A particle in a polyiamond of 44 triangles

·· ▲A ·· ·· ·· ▲B ·· ·· ·· ·· ·· ··
▲C ▼D ▲E ▼F ▲G ▼H ▲I ·· ▲J ·· ·· ··
·· ▲K ▼L ▲M ▼N ▲O ▼P ▲Q ▼R ·· ·· ··
▲S ▼T ▲U ▼V ▲W ▼X ▲Y ▼Z ▲a ▼b ▲c ··
▼d ▲e ▼f ▲g ▼h ▲i ▼j ·· ▼k ▲l ·· ··
·· ·· ·· ·· ·· ▼m ▲n ·· ▲o ▼p ▲q ▼r

These equilateral triangles of side 1 are joined along their common edges. Bound the lowest eigenvalue λ₁ of the continuum −∇² with hard walls. Where is the particle?

Bounds are rounded outwards (lower ones down, upper ones up), and the tabulated levels μ are rounded down. Gaps come from the printed bounds.

The area is 11√3, so Faber–Krahn gives λ₁ ≥ 0.9535. Along the three lattice directions, chord lengths ℓ are at most (6, 6, 5) in V; (6, 6, 4) in W and Z; (6, 5, 4) in H and M. Each chord costs at least π²/ℓ², |∇ψ|² is 2/3 of the three squared derivatives' sum, and no triangle, listed or not, has a smaller Σ1/ℓ² than the first, so λ₁ ≥ (2π²/3)(1/36 + 1/36 + 1/25) ≥ 0.6287.

Crouzeix–Raviart functions are linear on each triangle and match only at edge midpoints. Their lowest level μ obeys μu = 16u − 4s, where s sums u over the other edges of an edge's two triangles. By Collatz–Wielandt, the largest s/u for any positive u on the 51 inner edges bounds μ from below:

edge | u | s | s/u ≤
AD | 11 | 11 + 29 = 40 | 3.637
BH | 21 | 46 + 31 = 77 | 3.667
CD | 11 | 11 + 29 = 40 | 3.637
DE | 29 | 11 + 11 + 33 + 49 = 104 | 3.587
EF | 33 | 29 + 49 + 42 = 120 | 3.637
EL | 49 | 29 + 33 + 43 + 74 = 179 | 3.654
FG | 42 | 33 + 46 + 73 = 152 | 3.620
GH | 46 | 21 + 42 + 73 + 31 = 167 | 3.631
GN | 73 | 42 + 46 + 89 + 90 = 267 | 3.658
HI | 31 | 21 + 46 + 45 = 112 | 3.613
IP | 45 | 31 + 77 + 56 = 164 | 3.645
JR | 9 | 32 | 3.556
KL | 43 | 49 + 33 + 74 = 156 | 3.628
KT | 33 | 43 + 26 + 51 = 120 | 3.637
LM | 74 | 49 + 43 + 89 + 90 = 271 | 3.663
MN | 89 | 73 + 74 + 90 + 90 = 327 | 3.675
MV | 90 | 74 + 89 + 77 + 91 = 331 | 3.678
NO | 90 | 73 + 89 + 77 + 92 = 331 | 3.678
OP | 77 | 45 + 90 + 92 + 56 = 283 | 3.676
OX | 92 | 90 + 77 + 92 + 79 = 338 | 3.674
PQ | 56 | 45 + 77 + 32 + 51 = 205 | 3.661
QR | 32 | 9 + 56 + 51 = 116 | 3.625
QZ | 51 | 56 + 32 + 59 + 40 = 187 | 3.667
ST | 26 | 33 + 10 + 51 = 94 | 3.616
Sd | 10 | 26 + 10 = 36 | 3.600
TU | 51 | 33 + 26 + 77 + 51 = 187 | 3.667
UV | 77 | 90 + 51 + 51 + 91 = 283 | 3.676
Uf | 51 | 51 + 77 + 26 + 33 = 187 | 3.667
VW | 91 | 90 + 77 + 92 + 75 = 334 | 3.671
WX | 92 | 92 + 91 + 75 + 79 = 337 | 3.664
Wh | 75 | 91 + 92 + 43 + 48 = 274 | 3.654
XY | 79 | 92 + 92 + 59 + 47 = 290 | 3.671
YZ | 59 | 51 + 79 + 47 + 40 = 217 | 3.678
Yj | 47 | 79 + 59 + 33 = 171 | 3.639
Za | 40 | 51 + 59 + 18 + 18 = 146 | 3.650
ab | 18 | 40 + 18 + 5 = 63 | 3.500
ak | 18 | 40 + 18 + 6 = 64 | 3.556
bc | 5 | 18 | 3.600
de | 10 | 10 + 26 = 36 | 3.600
ef | 26 | 51 + 10 + 33 = 94 | 3.616
fg | 33 | 51 + 26 + 43 = 120 | 3.637
gh | 43 | 75 + 33 + 48 = 156 | 3.628
hi | 48 | 75 + 43 + 33 + 24 = 175 | 3.646
ij | 33 | 47 + 48 + 24 = 119 | 3.607
im | 24 | 48 + 33 + 7 = 88 | 3.667
kl | 6 | 18 + 3 = 21 | 3.500
lp | 3 | 6 + 2 + 2 = 10 | 3.334
mn | 7 | 24 | 3.429
op | 2 | 3 + 2 = 5 | 2.500
pq | 2 | 3 + 2 + 1 = 6 | 3.000
qr | 1 | 2 | 2.000

So μ ≥ 16 − 4×217/59 = 76/59, from YZ. Liu's bound 1/λ₁ ≤ 1/μ + (0.1893h)² allows for what such functions miss on triangles of side h. With h = 1 it gives λ₁ ≥ 1.231. From above, take a continuous piecewise linear ψ with these values on the lattice with h = 1/2, where dots lie on the wall:

         ·               ·
       ·   ·           ·   ·
     ·   1   ·   ·   ·   2   ·       ·
   ·   1   3   6   7   8   5   ·   ·   ·
 ·   ·   ·   8  12  14  12   7   ·   0   ·
       ·   8  15  18  18  14   8   3   ·
     ·   7  14  19  20  18  12   6   ·   ·   ·
   ·   5  11  16  19  18  14   8   3   1   0   ·
 ·   3   7  11  14  15  12   7   ·   1   ·   ·   ·
   ·   3   5   7   8   8   6   ·   ·   0   ·
     ·   ·   ·   ·   ·   3   ·       ·   0   ·   ·   ·
                       ·   0   ·   ·   0   0   0   ·
                         ·   ·   ·   ·   ·   ·   ·

With Σψ² = 5909 and Σψψ′ = 16004 over neighbouring pairs, λ₁ ≤ 32(17727 − 16004)/(17727 + 16004) ≤ 1.635. On finer meshes, the same two methods give:

h | edges | μ | lower | upper | gap/upper | time
1/2 | 234 | 1.464 | 1.445 | 1.623 | 11% | 10 ms
1/4 | 996 | 1.5056 | 1.500 | 1.564 | 4.1% | 20 ms
1/8 | 4104 | 1.5214 | 1.520 | 1.544 | 1.6% | 60 ms
1/16 | 16656 | 1.52766 | 1.5273 | 1.5366 | 0.61% | 0.7 s (also bounding λ₂ to λ₅)

Given λ₂ ≥ 3.51 from the last mesh, Lehmann–Goerisch with 4585 quartic functions narrows this to 1.531916 ≤ λ₁ ≤ 1.531953.

From the largest down, the probabilities in the best trial state, and in brackets those of the Crouzeix–Raviart eigenvector at h = 1 (both uncertified), are V 10.4% (9.0%), W 9.8% (8.9%), M 9.7% (8.6%), X 9.5% (9.3%), O 9.3% (9.1%), N 9.2% (8.5%), U 5.5% (4.4%), L 3.9% (3.8%), h 3.8% (3.8%), Y 3.8% (4.7%), P 3.6% (4.4%), G 3.4% (3.5%) and the other 32 together 18.1% (22.0%).